Casimir bounds for Cr₄V₄ as a 2×4 grid

Sites 1, 4, 5, 8 are Cr³⁺ (s = 3/2); sites 2, 3, 6, 7 are V⁴⁺ (s = 1/2). H = Σ J Sᵢ·Sⱼ over 10 bonds (model values, cm⁻¹):
J = 100 on 2–3, 2–6, 3–7, 6–7
J = 20 on 1–2, 3–4, 5–6, 7–8
J = 8 on 1–5, 4–8
Bound E₀, the lowest of its 4096 energies, by splitting H into solvable pieces.

Bounds are rounded outwards (lower ones down, upper ones up). Gaps, the slack and its shares come from the printed numbers.

If H is a sum of pieces, E₀ is at least the sum of their lowest eigenvalues. S(A) sums the spins on the sites A, so S(A)² = Σ s(s+1) + 2Σ Sᵢ·Sⱼ. Two such spins of sizes a and b, coupled to c (written a ⊗ b → c), have S(A)·S(B) = [c(c+1) − a(a+1) − b(b+1)]/2. Images are under the 4 symmetries generated by (1 4)(2 3)(5 8)(6 7) and (1 5)(2 6)(3 7)(4 8).

Minimizing each bond, E₀ ≥ −4×20×(1/2)×(3/2 + 1) − 2×8×(3/2)×(3/2 + 1) − 4×100×(1/2)×(1/2 + 1) = −460. That would need S₂·S(1,3,6) = −1.25 − 2×0.75 = −2.75, below its minimum −1.75.

A star is a site with some of its neighbours. A linear program shares the couplings among stars:
  20 S₂·S(1,3,6) ≥ −20×(1/2)×(5/2 + 1) = −35; likewise S₃·S(2,4,7), S₆·S(2,5,7) and S₇·S(3,6,8)
  30 S₂·S(3,6) ≥ −30×(1/2)×(1 + 1) = −30; likewise S₃·S(2,7), S₆·S(2,7) and S₇·S(3,6)
  8 S₁·S₅ ≥ −8×(3/2)×(3/2 + 1) = −30; likewise S₄·S₈
Pairs in several pieces get their full J: 2×30 + 2×20 = 100 on 2–3, 2–6 (and pairs equivalent by symmetry). So E₀ ≥ −4×35 − 4×30 − 2×30 = −320. Bicliques such as S(1,6)·S(2,5) gain nothing.

Any state's mean energy bounds E₀ from above. A collinear state with 2, 4, 5, 7 down satisfies every bond and gives −4×25 − 2×18 − 4×15 = −196. In a coupled state Sᵢ acts as gᵢS(A) (projection theorem), with g = 1 at first. Joining A to B adds the energy K times the product S(A)·S(B), where K = Σ J gᵢgⱼ over the bonds between them:
  Align S(2,7) to 1: g = 1/2.
  Align S(3,6) to 1: g = 1/2.
  S₁ with S₅, 3/2 ⊗ 3/2 → 0: product (0 − 3.75 − 3.75)/2 = −3.75, K = 8, energy −30.
  S₄ with S₈, 3/2 ⊗ 3/2 → 0: product (0 − 3.75 − 3.75)/2 = −3.75, K = 8, energy −30.
  S(2,7) with S(3,6), 1 ⊗ 1 → 0: product (0 − 2 − 2)/2 = −2, K = 4×100×(1/2)×(1/2) = 100, energy −200.
So E₀ ≤ −2×30 − 200 = −260, with S = 0.

method | certified E₀ | relative gap to −284.57
10 bonds | ≥ −460.00 | 62%
+ 20 stars | ≥ −320.00 | 12%
+ 3 bicliques | ≥ −320.00 | 12%
+ mixtures of S(A)², S(B)², S(A)·S(B) (<0.1 s) | ≥ −320.00 | 12%
SDP, ⟨O†O⟩ ≥ 0 for O linear in the spins (10 moments, <0.1 s) | ≥ −494.17 | 74%
SDP, O quadratic (100 moments, <0.1 s) | ≥ −286.41 | 0.65%
collinear | ≤ −196.00 | 31%
coupled | ≤ −260.00 | 8.6%
diagonalization (blocks ≤ 152, <0.1 s) | −284.58 to −284.57 | 0

Uncertified ⟨Sᵢ·Sⱼ⟩, averaged over images, in the ground state (coupled state in brackets): −0.62 (0.00) on 1–2, −3.53 (−3.75) on 1–5, −0.44 (−0.50) on 2–3, −0.46 (−0.50) on 2–6. The last split's slack, −284.57 + 320 = 35.43, divides among its pieces by how far their means in that state (from unrounded correlations) exceed their minima:
piece | mean | minimum | share with images
20 S₂·S(1,3,6) | −30.27 | −35 | 53%
30 S₂·S(3,6) | −26.76 | −30 | 37%
8 S₁·S₅ | −28.2 | −30 | 10%

Diagonalization finds S = 0 for the ground state. It puts other total spins, led by 1, above −278.16, so at least 6.41 cm⁻¹ higher.